Sharing the kinetic energy among the terms of the potential −1/r − 1/√r + r^(3/2) in four dimensions

In the continuum in four dimensions, H = −∇² + V(r) (ħ = 1, mass ½), with V(r) = −1/r − 1/√r + r^(3/2). Bound the lowest level E for ℓ = 0, ℓ = 2 and ℓ = 4 by splitting H into three one-term problems. Errors, in brackets, are relative to the kinetic energy.

Bounds are rounded outwards (lower ones down, upper ones up), and the scaled levels ε are rounded down. Errors come from the printed numbers.

Give each term a share x of T = −∇². The lowest level of a sum is at least the sum of the lowest levels, which by scaling are ε/x for −1/r, ε/x^(1/3) for −1/√r and x^(3/7) ε for r^(3/2). Each ε is the level for coefficients of unit size. It depends on λ, where the centrifugal term is (λ² − ¼)/r². For −1/r, ε = −1/(1 + 2λ)². Validated node counts bound ε from below in the other cases. The best shares make ⟨T⟩ equal in the pieces' own ground states. Next, λ²/r² can have its own shares y, so that a piece's kinetic part is proportional to x(−d²/dr² − 1/(4r²)) + yλ²/r², and its own λ is λ√(y/x). The best y make the pieces agree on ⟨1/r²⟩ too. Moments are uncertified, as is a piece's slack, which is its energy in the true state minus its lowest level. Errors are measured from the middle of the true level's interval.

For ℓ = 0, λ = 1, and the true level has 1.770836 < E < 1.770837, ⟨T⟩ ≈ 1.93 and ⟨1/r²⟩ ≈ 1.07. With ε = −1/9, −0.34284 and 3.49335, equal shares give −0.333 − 0.494 + 2.182, or E ≥ 1.35 (22%), and ⟨T⟩ ≈ 1.00, 0.494 and 2.80. Shares 0.24, 0.12 and 0.64 give −0.4630 − 0.6951 + 2.8852, or E ≥ 1.727 (2.3%), with ⟨T⟩ ≈ 1.93, 1.93 and 1.93, and ⟨1/r²⟩ ≈ 1.29, 1.19 and 0.994. With both kinds of share:
term | x | y | own λ | ε | level | ⟨1/r²⟩ | share of slack
−1/r | 0.13 | 0.317 | 1.5616 | −0.0588233 | −0.45249 | 1.08 | 58%
−1/√r | 0.09 | 0.143 | 1.2605 | −0.310441 | −0.69273 | 1.08 | 19%
r^(3/2) | 0.78 | 0.54 | 0.83205 | 3.23308 | 2.90651 | 1.08 | 23%
This sums to E ≥ 1.7612 (0.50%), so y removes 78% of the error. The radial function exp(−½(r/b)²) has ⟨H⟩ ≈ 2/b² − 0.886227/b − 0.919063/√b + 1.60836b^(3/2). At b = 1.02 that is 1.9223 − 0.8688 − 0.9100 + 1.6569, so E ≤ 1.801 (1.6%). The radial function exp(−½(r/b)^1.6) has ⟨H⟩ ≈ 1.227319/b² − 0.717232/b − 0.823251/√b + 2.334956b^(3/2). At b = 0.798 that is 1.927310 − 0.898787 − 0.921575 + 1.664497, so E ≤ 1.77145 (0.032%).

For ℓ = 2, λ = 3, and the true level has 5.256341 < E < 5.256342, ⟨T⟩ ≈ 2.99 and ⟨1/r²⟩ ≈ 0.256. With ε = −1/49, −0.200595 and 6.4089, equal shares give −0.061 − 0.289 + 4.002, or E ≥ 3.65 (54%), and ⟨T⟩ ≈ 0.184, 0.289 and 5.15. Shares 0.0826, 0.0578 and 0.8596 give −0.2471 − 0.5188 + 6.0065, or E ≥ 5.240 (0.55%), with ⟨T⟩ ≈ 2.99, 2.99 and 2.99, and ⟨1/r²⟩ ≈ 0.285, 0.276 and 0.253. With both kinds of share:
term | x | y | own λ | ε | level | ⟨1/r²⟩
−1/r | 0.03 | 0.096 | 5.3666 | −0.00726395 | −0.242132 | 0.256
−1/√r | 0.031 | 0.0653 | 4.3541 | −0.162271 | −0.516559 | 0.257
r^(3/2) | 0.939 | 0.8387 | 2.8353 | 6.1785 | 6.014068 | 0.256
This sums to E ≥ 5.25537 (0.032%), so y removes 94% of the error. The radial function r² exp(−½(r/b)^1.8) has ⟨H⟩ ≈ 3.017457/b² − 0.485294/b − 0.689376/√b + 3.413802b^(3/2). At b = 1 that is 3.017457 − 0.485294 − 0.689376 + 3.413802, so E ≤ 5.25659 (0.0083%).

For ℓ = 4, λ = 5, and the true level has 8.1603224 < E < 8.1603225, ⟨T⟩ ≈ 4.10 and ⟨1/r²⟩ ≈ 0.139. With ε = −1/121, −0.149577 and 9.1124, equal shares give −0.025 − 0.216 + 5.691, or E ≥ 5.45 (66%), and ⟨T⟩ ≈ 0.0744, 0.216 and 7.32. Shares 0.0449, 0.0366 and 0.9185 give −0.184064 − 0.450510 + 8.786371, or E ≥ 8.1517 (0.21%), with ⟨T⟩ ≈ 4.10, 4.10 and 4.10, and ⟨1/r²⟩ ≈ 0.149, 0.146 and 0.138. With both kinds of share:
term | x | y | own λ | ε | level | ⟨1/r²⟩
−1/r | 0.015 | 0.0496 | 9.0921 | −0.00271714 | −0.181143 | 0.138
−1/√r | 0.018 | 0.0399 | 7.4442 | −0.117554 | −0.448552 | 0.138
r^(3/2) | 0.967 | 0.9105 | 4.8517 | 8.91704 | 8.789718 | 0.139
This sums to E ≥ 8.16002 (0.0074%), so y removes 96% of the error. The radial function r⁴ exp(−½(r/b)^1.8) has ⟨H⟩ ≈ 4.3420509/b² − 0.3732537/b − 0.6069635/√b + 4.8099905b^(3/2). At b = 1.03 that is 4.0927994 − 0.3623822 − 0.5980589 + 5.0280554, so E ≤ 8.160414 (0.0022%).